Quantum bond vibrations in a C₁₈H₁₄ skeleton with one six-membered ring and two eight-membered rings

In a Su–Schrieffer–Heeger model without Coulomb terms, 18 π electrons in all, each of spin ½, move on 18 carbon atoms, bonded along 1–2–3–4–5–6–1, 3–12–11–10–9–8–7–4, 9–18–17–16–15–14–13–10. The one-electron matrix h has −t on each of the 20 bonds, and each t is the coordinate of its own untruncated oscillator, with the potential (t − 1)²/κ and the quantum ω. In units of an unstrained bond's hopping, κ = 0.5 and ω = 0.2. Enclose the ground energy E, counted from the free oscillators' zero-point energy.

Bounds are rounded outwards (lower ones down, upper ones up), and both terms of a bond's energy are rounded so as to lower it. The tables' gaps come from the printed numbers.

At t = 1, det(x + h) = (x⁹ − 4x⁸ − 2x⁷ + 22x⁶ − 8x⁵ − 38x⁴ + 20x³ + 21x² − 9x − 1)(x⁹ + 4x⁸ − 2x⁷ − 22x⁶ − 8x⁵ + 38x⁴ + 20x³ − 21x² − 9x + 1). The occupied Hückel levels are −2.346, −2.116, −1.666, −1.629, −1.338, −1.319, −0.893, −0.507, −0.093, which before rounding give −23.811. A Lewis structure that doubles 1–6, 2–3, 4–5, 7–8, 9–18, 10–13, 11–12, 14–15, 16–17, at t = 1.5, gives E ≤ −9·2.5 = −22.5.

At any geometry the electrons' energy is at least −tr|X|, with X = h − μ, and tr|X| ≤ tr(A + XA⁻¹X)/2 for every matrix A > 0. That is quadratic in the t's, so H lies above a set of softened harmonic oscillators. For μ = 0 and a diagonal A, each atom adds −A/2. A bond gains −ct², with c the mean of 1/A on its two atoms, and its ground energy is −c/(1 − κc) + (ω/2)(√(1 − κc) − 1).
A = 2, as in McClelland's bound, gives E ≥ −18·1 − 20(0.6667 + 0.0134) = −31.602. Better, take A = 1.9 on the 14 atoms with two bonds and 2.3 on the four atoms with three bonds:
ten bonds of type 2–2: c = 10/19, 1 − κc = 14/19, energy −0.7143 − 0.0142
eight bonds of type 2–3: c = 210/437, 1 − κc = 332/437, energy −0.6326 − 0.0129
two bonds of type 3–3: c = 10/23, 1 − κc = 18/23, energy −0.5556 − 0.0116
So E ≥ −(14·1.9 + 4·2.3)/2 − 10·0.7285 − 8·0.6455 − 2·0.5672 = −31.4834.

From above, relaxing the bonds to t = 1 + κp, with p the bond order, moves the levels to −3.01, −2.72, −2.17, −2.17, −1.75, −1.70, −1.21, −0.66, −0.24, at an elastic cost of 3.745. From the unrounded levels, that determinant gives E ≤ −27.506, and mixing in states with one phonon and one electron–hole pair gives E ≤ −27.610 (20 ms). The unrounded levels' HOMO–LUMO gap goes from 0.186 to 0.480. The tables give upper minus lower bound relative to the upper bound's gain over Hückel, here 3.799. The choice A = |X|, with μ at the Fermi level, makes the inequality exact at one geometry. At the relaxed one its diagonal is 1.75, 1.71, 2.01, 2.01, 1.71, 1.75, 1.63, 1.68, 1.93, 1.93, 1.68, 1.63, 1.60, 1.67, 1.65, 1.65, 1.67, 1.60. The first two rows are worked above, and each later bound is a separate certificate with a full matrix A.
A | E ≥ | gap
a number | −31.602 | 105%
by number of bonds | −31.4834 | 102%
|X| with every t ≈ 1.30 | no bound: the oscillators are unstable | undefined
|X| at the relaxed geometry | −28.170 | 15%
optimized (6 ms) | −28.088 | 13%

At the relaxed geometry the comparison potential touches the true one and is convex, so for classical nuclei that geometry is the global minimum (to 10⁻⁶ in energy). The optimized A leaves frequencies of 0.50 to 0.88 times ω. Against the determinant it loses 0.582, 11% of that in the potential's minimum and 89% in zero-point energy, while the phonon admixture gains 0.104. Uncertified:
bonds | Hückel p | relaxed t | mean t in the lower bound
1–2, 5–6 | 0.71 | 1.35 | 1.34
1–6 | 0.60 | 1.30 | 1.31
2–3, 4–5 | 0.56 | 1.29 | 1.29
3–4 | 0.48 | 1.26 | 1.25
3–12, 4–7 | 0.54 | 1.24 | 1.23
7–8, 11–12 | 0.67 | 1.37 | 1.36
8–9, 10–11 | 0.59 | 1.26 | 1.26
9–10 | 0.26 | 1.11 | 1.17
9–18, 10–13 | 0.68 | 1.38 | 1.30
13–14, 17–18 | 0.54 | 1.23 | 1.30
14–15, 16–17 | 0.72 | 1.39 | 1.32
15–16 | 0.53 | 1.23 | 1.30

one change | range of relaxed t | E ≥, relaxed A | E ≥, optimized A | E ≤ | gap
ω = 0.03 | as above | −27.606 | −27.604 | −27.523 | 2.2%
ω = 0.3 | as above | −28.501 | −28.338 | −27.654 | 18%
ω = 0.5 | as above | −29.164 | −28.795 | −27.730 | 27%
ω = 1 | as above | −30.821 | −29.807 | −27.878 | 47%
κ = 0.1 | 1.02 to 1.07 | −24.721 | −24.705 | −24.571 | 18%
κ = 0.2 | 1.05 to 1.15 | −25.605 | −25.567 | −25.330 | 16%
κ = 0.3 | 1.07 to 1.23 | −26.470 | −26.415 | −26.089 | 14%
κ = 1.2 | 1.25 to 2.07 | unstable | −33.871 | −33.066 | 8.7%
κ = 1.5 | 1.31 to 2.37 | unstable | −36.362 | −35.473 | 7.6%